A lower bound from overlapping impurity models for a C₁₂H₁₂ cation with one hexagon in the Hubbard model

The neutral parent is C₁₂H₁₂, with the SMILES C=CC=C1C=CC(=C)C(C=C)=C1. Its 12 carbons, numbered in that order, have one π orbital each, and the 12 bonds are 1–2–…–8, 9–10–11, 4–12, 7–9 and 9–12. The Hamiltonian is H = −t Σ hᵢⱼ + U Σ nᵢ↑nᵢ↓, where hᵢⱼ = Σσ (c†ᵢσ cⱼσ + h.c.) hops along a bond. Here t = 1 and U = 1.5, so energies are in units of t.

We bound E₀, the lowest energy of this finite lattice model with 11 π electrons, by writing H as small impurity models plus free electrons.

Bounds are rounded outwards (lower ones down, upper ones up). Gaps and their percentages come from the printed numbers.

The Hückel levels are ±2.288, ±1.741, ±1.360, ±1.143, ±0.728 and ±0.222, so 11 free electrons leave an open shell, with one in the orbital at −0.222. The best determinant found gives −11.029 and a Lanczos vector of spin 1/2 over 731,808 determinants gives E₀ ≤ −11.489. The difference, 0.460, serves as the correlation energy.

Let P be the spin-summed density matrix of free electrons at a temperature τ. For τ = 0.3, the best of seven tried for single atoms, the chemical potential is −0.23 and the occupations, each rounded from its full value, are over 1.99, 1.99, 1.96, 1.91, 1.68, 0.99, 0.36, 0.08, 0.02, 0.01 and under 0.01 (×2). In P, atom i is tied to just one other orbital, its bath fᵢ ∝ Σ Pᵢⱼcⱼ over j ≠ i. Since 1.5n↑n↓ = 0.75(n − 1)² + 0.75(n − 1), we take from H, for each atom, the two-orbital piece 0.75(nᵢ − 1)² − vΣσ(c†ᵢσfᵢσ + h.c.) + a(nᵢ − 1) + b(Σσ f†ᵢσfᵢσ − 1), with fᵢ normalized. What remains has no interaction, and the lowest energies of all the parts add up to a lower bound, although the fᵢ overlap. A piece's lowest energy is taken over all electron numbers. Below, fᵢ is row i of 100P, rounded and without its smallest entries; v, a and b are tuned; and the slack is the piece's mean in the trial state less its bound.

atom | fᵢ ∝ | v | a | b | energy ≥ | slack
1 | 74c₂ − 15c₄ + 12c₃ − 5c₅ − 5c₁₂ + 4c₆ + 3c₇ − 3c₈ + 3c₉ | 0.2 | 0.46 | 0.11 | −0.1960 | 0.078
2 | 74c₁ + 59c₃ − 11c₁₂ − 10c₅ + 4c₇ + 3c₄ + 3c₈ | 0.64 | 0.42 | 0.26 | −0.9642 | 0.030
3 | 59c₂ + 52c₄ + 12c₁ − 10c₆ + 8c₈ − 8c₉ + 6c₁₂ + 5c₅ − 3c₇ + 3c₁₁ | 0.22 | 0.45 | 0.12 | −0.2245 | 0.098
4 | 55c₁₂ + 52c₃ + 52c₅ − 15c₁ − 15c₇ − 7c₁₀ − 6c₈ + 4c₆ + 3c₂ + 3c₉ − 3c₁₁ | 0.51 | 0.38 | 0.23 | −0.7168 | 0.048
5 | 68c₆ + 52c₄ − 18c₉ − 14c₈ − 10c₂ + 8c₁₁ − 5c₁ + 5c₃ + 3c₇ | 0.43 | 0.35 | 0.2 | −0.5684 | 0.042
6 | 68c₅ + 51c₇ − 21c₁₂ − 10c₃ + 9c₈ + 4c₁ + 4c₄ − 4c₁₀ | 0.42 | 0.35 | 0.22 | −0.5488 | 0.054
7 | 65c₈ + 51c₆ + 45c₉ − 15c₄ − 12c₁₁ + 4c₂ + 3c₁ − 3c₃ + 3c₅ | 0.6 | 0.39 | 0.3 | −0.8840 | 0.035
8 | 65c₇ − 14c₅ − 12c₁₀ + 9c₆ − 9c₁₂ + 8c₃ + 7c₉ − 6c₄ − 6c₁₁ − 3c₁ + 3c₂ | 0.21 | 0.46 | 0.12 | −0.2101 | 0.076
9 | 60c₁₂ + 48c₁₀ + 45c₇ − 18c₅ − 8c₃ + 7c₈ + 7c₁₁ + 3c₁ + 3c₄ | 0.39 | 0.39 | 0.24 | −0.4957 | 0.067
10 | 78c₁₁ + 48c₉ − 12c₈ − 7c₄ − 4c₆ + 4c₁₂ | 0.58 | 0.41 | 0.31 | −0.8463 | 0.030
11 | 78c₁₀ − 18c₁₂ − 12c₇ + 8c₅ + 7c₉ − 6c₈ + 3c₃ − 3c₄ | 0.27 | 0.39 | 0.18 | −0.2919 | 0.046
12 | 60c₉ + 55c₄ − 21c₆ − 18c₁₁ − 11c₂ − 9c₈ + 6c₃ − 5c₁ + 4c₁₀ | 0.39 | 0.4 | 0.22 | −0.4979 | 0.056

The 12 pieces add up to at least −6.4446. H's one-body matrix less theirs has eigenvalues e = −1.9633, −1.4560, −1.0631, −0.8743, −0.6004, −0.5988, −0.5977, −0.5969, −0.3544, −0.1818, 0.1822 and 0.7445, and the remainder is Σ e(n − 1) over those orbitals, plus (U/2)(11 − 12) = −0.75. With 11 electrons Σ e(n − 1) is at least −5.153, so E₀ ≥ −0.75 − 5.153 − 6.4446 = −12.3476. The 12 pieces' slacks add up to 0.660, which is 77% of the 0.8586 between this and the upper bound.

With P unrounded, τ sets how far the baths reach. A piece can also be a bond with its baths (orthogonalized to it and each other), any one-body terms and tuned shares of U. Each bound is found and verified in about 0.2 s for atoms and 1.0 s for bonds, and gaps are shares of the correlation energy.

τ | neighbours' share of Σ Pᵢⱼ², i ≠ j | E₀ ≥ from 12 atoms | gap | E₀ ≥ from 12 bonds | gap
0.1 | 88% | −12.429 | 204% | −11.856 | 80%
0.2 | 90% | −12.379 | 193% | −11.836 | 75%
0.3 | 93% | −12.347 | 187% | −11.823 | 73%
0.5 | 96% | −12.362 | 190% | −11.808 | 69%
0.7 | 98% | −12.440 | 207% | −11.821 | 72%
1 | 99% | −12.548 | 230% | −11.857 | 80%
2 | 99.9% | −12.673 | 257% | −11.916 | 93%

Without baths, the bounds and gaps are −14.741 (707%) for atoms, −13.537 (445%) for bonds, −12.616 (245%) for triples and −12.058 (124%) for connected sets of four. At best, −11.808 ≤ E₀ ≤ −11.489. At other U, the best of those temperatures give:

U | best determinant | E₀ ≤ | τ | E₀ ≥ from atoms | gap | τ | E₀ ≥ from bonds | gap
0.5 | −13.493 | −13.546 | 0.1 | −13.824 | 525% | 0.1 | −13.627 | 153%
1 | −12.255 | −12.463 | 0.2 | −13.028 | 272% | 0.2 | −12.669 | 99%
2 | −9.829 | −10.619 | 0.5 | −11.739 | 142% | 0.7 | −11.041 | 53%
4 | −6.411 | −8.053 | 1 | −10.005 | 119% | 1 | −8.824 | 47%
8 | −3.989 | −5.602 | 2 | −8.329 | 169% | 2 | −6.837 | 77%